Barta bounds for the 3dπ level of OLi¹⁰⁺ at R = 2

An electron in ℝ³ has H = −½Δ − 8/r_A − 3/r_B in atomic units, with A and B fixed 2 apart. With ξ = (r_A+r_B)/2 and η = (r_B−r_A)/2, 3dπ is ρe^(iφ)f(ξ)g(η), in cylindrical ρ and φ, where f has no node and g has one node. We enclose its energy E without any integral.

Bounds are rounded outwards (lower ones down, upper ones up). Gaps come from the printed bounds.

For E = −(1/2)p², 2r_Ar_B(H−E) acts on fg as the sum of
X = −(ξ²−1)∂² − 4ξ∂ + p²(ξ²−1) − 22ξ and Y = −(1−η²)∂² + 4η∂ + p²(1−η²) − 10η.
X's lowest eigenvalue α and Y's second β grow with p and cancel at 3dπ, so α + β ≥ 0 at some p proves E ≥ −(1/2)p². Barta's inequality, applied between the nodes, keeps them within the ranges of Xf/f and Yg/g for trial functions with the right numbers of nodes. These ratios have poles unless Xf and Yg vanish at the nodes.

From below, take p = 3.32, t = (ξ−1)/(ξ+1) in [0,1), and f = (ξ+1)^(1.32) e^(−3.32ξ)h(t). Then Xf/f has the term (6.64×3.32 − 22)ξ ≥ 0.0448, and the rest is −11.4048 − 3.0624t − [t(1−t)²h″ + (2 − 12.64t − 2.64t²)h′]/h. Put h = exp(∫v dt) with v = 0.23. That makes the rest
−11.8648 − 0.2081t + 0.713t² − 0.0529t³,
whose turning and end values are −11.8648 at t = 0, −11.8802 at 0.15 and −11.4128 at 1. Adding the ξ term's 0.0448, α ≥ −11.836.
Put g = (η−0.67)exp(∫v dη) with v = ℓ + (η−0.67)(0.86 − 0.54η), where ℓ ≈ 2.4315 has the least degree that makes Yg vanish at 0.67. Then Yg/g = 11.0224 − 10η − 11.0224η² − (1−η²)(4.6639 + 3.4536η − 0.5109η² − 1.3195η³ + 0.2916η⁴) + 4η(1.8553 + 1.2218η − 0.54η²) − (−5.5382 − 5.9430η − 1.72η² + 1.08η³), the last bracket coming from differentiating the factor (η−0.67). That is
11.8967 − 0.0894η + 0.7597η² + 1.5332η³ − 0.8025η⁴ − 1.3195η⁵ + 0.2916η⁶,
whose turning and end values are 12.0212 at η = −1, 11.8495 at −0.80, 11.9510 at −0.37, 11.8943 at 0.05, 12.4174 at 0.84 and 12.2696 at 1. So β ≥ 11.849, α + β ≥ 0.013, and E ≥ −(1/2)(3.32)² ≥ −5.512. Here and below, coefficients are shown rounded, but each step and value uses the exact ones.

From above, take p = 3.28, and f = (ξ+1)^(1.35) e^(−3.28ξ)h(t). Then Xf/f has the term (6.56×3.35 − 22)ξ ≤ −0.024, and the rest is −11.556 − 3.1725t − [t(1−t)²h″ + (2 − 12.42t − 2.7t²)h′]/h. Put h = exp(∫v dt) with v = 0.2. That makes the rest
−11.956 − 0.7285t + 0.62t² − 0.04t³,
whose turning and end values are −11.9560 at t = 0, −12.1789 at 0.63 and −12.1045 at 1. Adding the ξ term's −0.024, α ≤ −11.980.
Put g = (η−0.66)exp(∫v dη) with v = ℓ + (η−0.66)(0.8 − 0.5η), where ℓ ≈ 2.3388 has the least degree that makes Yg vanish at 0.66. Then Yg/g = 10.7584 − 10η − 10.7584η² − (1−η²)(4.4089 + 3.0923η − 0.5339η² − 1.13η³ + 0.25η⁴) + 4η(1.8108 + 1.13η − 0.5η²) − (−5.4872 − 5.6775η − 1.6η² + η³)
= 11.8367 − 0.1717η + 0.3043η² + 1.2223η³ − 0.7839η⁴ − 1.13η⁵ + 0.25η⁶,
whose turning and end values are 11.6866 at η = −1, 11.6323 at −0.89, 11.8792 at −0.29, 11.8214 at 0.16, 11.9380 at 0.67 and 11.5278 at 1. So β ≤ 11.938, α + β ≤ −0.042, and E ≤ −(1/2)(3.28)² ≤ −5.379.

At p = 3.32, α's floor −11.836 becomes −14.43 without the coefficient 0.23. At p = 3.32, β's floor 11.849 becomes 9.06 with the node 0.67 at 0.62, 9.99 with the node 0.67 at 0.72, 6.27 without the coefficient 0.86 and 8.41 without the coefficient −0.54. Without (ξ+1)^(1.32), Xf/f would fall like −8.72ξ and give no bound.

Tuning p, the nodes and the polynomials in the two exponents, of the listed degrees in t and η, gives these bounds on E. It starts from a fit to the finite-difference results below. The slack is how far the floors lie under α and β at the true p.
degrees | lower | upper | gap/(−E) | slack under α, β | time
0, 1 | −9.88 | −4.95 | 90% | 3, 6 | 40 ms
0, 2 | −6.41 | −5.20 | 22% | 3, 1 | 0.1 s
1, 3 | −5.475 | −5.409 | 1.2% | 0.005, 0.07 | 0.1 s
1, 4 | −5.460 | −5.421 | 0.72% | 0.005, 0.02 | 0.1 s
2, 5 | −5.4559 | −5.4469 | 0.17% | 0.0008, 0.01 | 0.1 s
3, 7 | −5.45286 | −5.45231 | 0.010% | 4×10⁻⁶, 0.001 | 0.2 s
4, 9 | −5.452522 | −5.452499 | 0.00042% | <10⁻⁶, 4×10⁻⁵ | 0.2 s

Finite differences, uncertified, give E ≈ −5.45251 and α = −β ≈ −11.93, with g vanishing at η ≈ 0.662.